Two-mode Dicke model of 5 qubits with a direct dipole coupling

N = 5 qubits with Pauli matrices X, Y, Z couple to two untruncated modes through q = a + a†, q′ = b + b† and y = ΣXᵢ/√N. In units of a's quantum,
H = a†a + 4b†b + 0.125ΣZᵢ + 0.4qy + 0.5q′y + 0.5y².
Enclose the ground energy E over all spin sectors, and ⟨q²⟩.

Bounds and percentage ranges are rounded outwards (lower ends down, upper ends up), and product states' energies are rounded up. Gaps and percentage errors come from the printed numbers.

With |A|² = A†A, a†a = |a − a†|²/4 + q²/4 − 1/2, so the commuting coordinates x = (q, q′, y) have the potential xᵀKx/4, with K = [1, 0, 0.8; 0, 4, 1; 0.8, 1, 2]. The qubits' splitting is Δ = 0.25. If their total spin were an oscillator (Holstein–Primakoff), the squared frequencies would be the eigenvalues of diag(1, 4, 0.25)(K + diag(0, 0, 0.25)), so z³ − 17.5625z² + 24.4025z − 5.44 = 0 and z ≈ 0.277, 1.22, 16.1. The unrounded roots estimate E as (Σ√z − 5.25)/2 − 0.625 ≈ −0.43022. A product state with ⟨X⟩ = 0, and each mode in its best Gaussian state, gives E ≤ −0.1250. Ritz's method on 19926 permutation-symmetric states about it gives E ≤ −0.4303, a gain of C ≈ 0.305.

From below, subtract |A|²/4 for one operator A on each mode and each qubit, as if the ground state were a Gaussian in x.
For a: A = (a − a†) + 0.96q + 0.54y. Its commutator leaves (0.96 − 1)/2 = −0.02.
For b: A = 2(b − b†) − 0.01q + 1.99q′ + 0.45y. Its commutator leaves (3.98 − 4)/2 = −0.01.
For a qubit: A = −icY + 0.36(X − y/√5) + (0.22q + 0.09q′ + 1.26y)/√5. Its own X has the weight 0.36 + (1.26 − 0.36)/5 = 0.54, so c = 0.25/0.54 ≈ 0.46296 makes the commutator supply 0.125Z. In the sum over the group, Σ(X − y/√N)² = N − y² and its cross terms cancel, so the group costs 5(c² + 0.36²)/4 ≤ 0.43.
Let W's rows be the linear forms in x that end each A. What is left of K is
K + diag(0, 0, 0.36²) − WᵀW = [0.0299, 0.0001, 0.0089; 0.0001, 0.0318, −0.0089; 0.0089, −0.0089, 0.0479].
That is positive semidefinite, with the nonzero pivots 0.030, 0.032, 0.043, so E ≥ −0.02 − 0.01 − 0.43 = −0.46.

With more digits, and with parts of W left out:
restriction | lower bound | gap/C | time
no x in the modes' A (adiabatic) | −2.891 | 8.1 | 10 ms
W diagonal | −1.093 | 2.2 | 9 ms
no q or q′ in the qubits' A | −0.461 | 0.10 | 10 ms
no y in the modes' A | −0.606 | 0.58 | 10 ms
no restriction | −0.4393 | 0.030 | 10 ms
The oscillator estimate is too high by 0.026% to 3.0% of C.

Re-optimized squares give H + 0.05q² ≥ −0.3861 and H − 0.05q² ≥ −0.5006. Subtracting E ≤ −0.4303 and dividing shows 0.884 ≤ ⟨q²⟩ ≤ 1.406 in the ground state, where a's vacuum has 1.

With one thing changed, and C taken afresh in each row:
change | product state's ⟨X⟩ | its energy | oscillator estimate | E | gap/C
mode–qubit couplings × 0.25 | 0 | −0.125 | −0.378 | [−0.393, −0.378] | 0.059
× 0.5 | 0 | −0.125 | −0.387 | [−0.401, −0.387] | 0.053
× 0.75 | 0 | −0.125 | −0.404 | [−0.416, −0.404] | 0.043
× 1.5 | 0.784 | −0.1972 | −0.5494 | [−0.5576, −0.5522] | 0.015
× 2 | 0.992 | −1.9898 | unstable | [−2.0256, −1.9986] | 3.1
each N × 4 | 0 | −2.0000 | −2.3052 | [−2.3072, −2.3051] | 0.0069
each N × 20 | 0 | −12.00000 | −12.30522 | [−12.30560, −12.30520] | 0.0013